Bounds on the pair-binding energy of a 10-site piece of the triangular lattice in the attractive Hubbard model

The sites, with one orbital each, lie on a triangular grid:

 1   2   3
   4   5   6   7
         8   9  10

The 17 nearest-neighbour bonds are 1–2–3, 4–5–6–7, 8–9–10, 1–4, 2–4, 2–5, 3–5, 3–6, 5–8, 6–8, 6–9, 7–9 and 7–10. The Hamiltonian is H = −t Σ hᵢⱼ + U Σ nᵢ↑nᵢ↓, where hᵢⱼ = Σσ (c†ᵢσ cⱼσ + h.c.) hops along a bond. Here t = 1 and U = −8, so energies are in units of t.

E(N) is the lowest energy of this finite lattice model with N electrons and any spin. We bound Δ = E(6) + E(4) − 2E(5).

Bounds are rounded outwards (lower ones down, upper ones up). Differences and percentages come from the printed numbers.

The one-electron levels are −3.7125, −2.5534, −1.1662, −0.3197, 0.4351, 0.6442, 1.2921, 1.3455, 1.9424 and 2.0924, so five free electrons leave an open shell, with one in the orbital at −1.1662. Site by site, the frontier orbital is (0.45, 0.20, −0.28, 0.33, −0.26, −0.26, 0.33, −0.28, 0.20, 0.45) at −1.1662.

energy | N = 4 | N = 5 | N = 6 | second difference
free electrons | −12.5318 | −13.6980 | −14.8642 | 0.0000
least interaction energy | −16 | −16 | −24 | −8
best determinant found (upper bounds) | −18.713 | −21.045 | −27.221 | −3.844
Lanczos vector (upper bounds) | −20.149 | −22.779 | −28.821 | −3.412

The Lanczos vectors have spins 0, 1/2 and 0. To prove Δ < 0, a lower bound on E(5) must exceed the mean of its neighbours' upper bounds, −24.485. For each N we minimize ⟨H⟩ over moments for which ⟨A†B⟩ is a positive semidefinite matrix and ⟨A†(Σnᵢ − N)⟩ = 0, averaging over the symmetry (1↔10, 2↔9, 3↔8, 4↔7, 5↔6), and verify the dual solution in interval arithmetic. For N = 5 every multiplet has a member with total Sᶻ = ½, so that is fixed too. Rung 0 draws A and B from 1, cᵢσ, nᵢ, nᵢ↑nᵢ↓, cᵢ↑cᵢ↓ and the spins Sᵢ, and each later rung adds a family, all together with adjoints, spin-rotated images and i ↔ j.

rung | added | most moments | seconds | E(4) ≥ | E(5) ≥ | E(6) ≥ | Δ ≥ | Δ ≤
0 | – | 325 | 0.1 | −28.532 | −29.698 | −38.865 | −21.839 | 10.426
1 | nᵢ↓cᵢ↑ on the 10 sites | 465 | 0.2 | −20.839 | −24.365 | −29.804 | −5.085 | −0.240
2 | c†ⱼ↓cᵢ↑cᵢ↓ on the 17 bonds | 1477 | 2.4 | −20.637 | −23.818 | −29.634 | −4.713 | −1.334
3 | nᵢcⱼ↑ on the 17 bonds | 3129 | 14 | −20.294 | −23.191 | −29.095 | −3.831 | −2.588
4 | c†ᵢσ cⱼσ′ and cᵢσ cⱼσ′ on the 17 bonds | 4475 | 35 | −20.287 | −23.176 | −29.086 | −3.815 | −2.618

Rung 1 is the first to prove Δ < 0, so no chemical potential makes N = 5 the ground state. Moving one electron between two separate copies that hold 5 each lowers their total energy by 2.618 to 3.815. Rung 3 shows that the determinants' −3.844 is too low. The last brackets on the three energies are 0.138, 0.397 and 0.265 wide, which makes that on Δ 1.197 wide, or 35% of the trial states' |Δ|.

Rung 2 gives these bounds when it is told less about the sector. With only the mean number fixed, it admits an equal mixture of 4 and 6 electrons, so no list of operators could prove Δ < 0.

rung 2 with | E(4) ≥ | E(5) ≥ | E(6) ≥ | Δ ≥ | Δ ≤
no condition on Sᶻ | −20.637 | −25.218 | −29.634 | −4.713 | 1.466
only ⟨Σnᵢ⟩ = N | −20.638 | −25.219 | −29.637 | −4.717 | 1.468

These are some of the last rung's uncertified moments, with the symmetry-averaged trial states' in brackets.

moment | N = 4 | N = 5 | N = 6
⟨n₁⟩ | 0.165 (0.141) | 0.382 (0.373) | 0.582 (0.580)
⟨n₂⟩ | 0.641 (0.691) | 0.642 (0.704) | 0.681 (0.700)
⟨n₃⟩ | 0.230 (0.210) | 0.339 (0.255) | 0.441 (0.410)
⟨n₄⟩ | 0.364 (0.372) | 0.514 (0.551) | 0.605 (0.619)
⟨n₅⟩ | 0.601 (0.586) | 0.624 (0.616) | 0.692 (0.691)
Σ⟨nᵢ↑nᵢ↓⟩ | 1.489 (1.488) | 1.643 (1.594) | 2.434 (2.439)

Around other electron numbers, rung 2 gives:

N | E(N) ≥ | E(N) ≤ | Δ ≥ | trial Δ | Δ ≤
2 | −10.828 | −10.503 | – | – | –
3 | −14.519 | −13.745 | −3.975 | −3.162 | −1.614
4 | −20.637 | −20.149 | 1.961 | 3.774 | 4.750
5 | −23.818 | −22.779 | −4.713 | −3.412 | −1.334
6 | −29.634 | −28.821 | 1.473 | 3.905 | 5.531
7 | −32.351 | −30.958 | −5.819 | −3.890 | −1.104
8 | −38.101 | −36.985 | 1.246 | 4.276 | 6.508
9 | −40.373 | −38.736 | – | – | –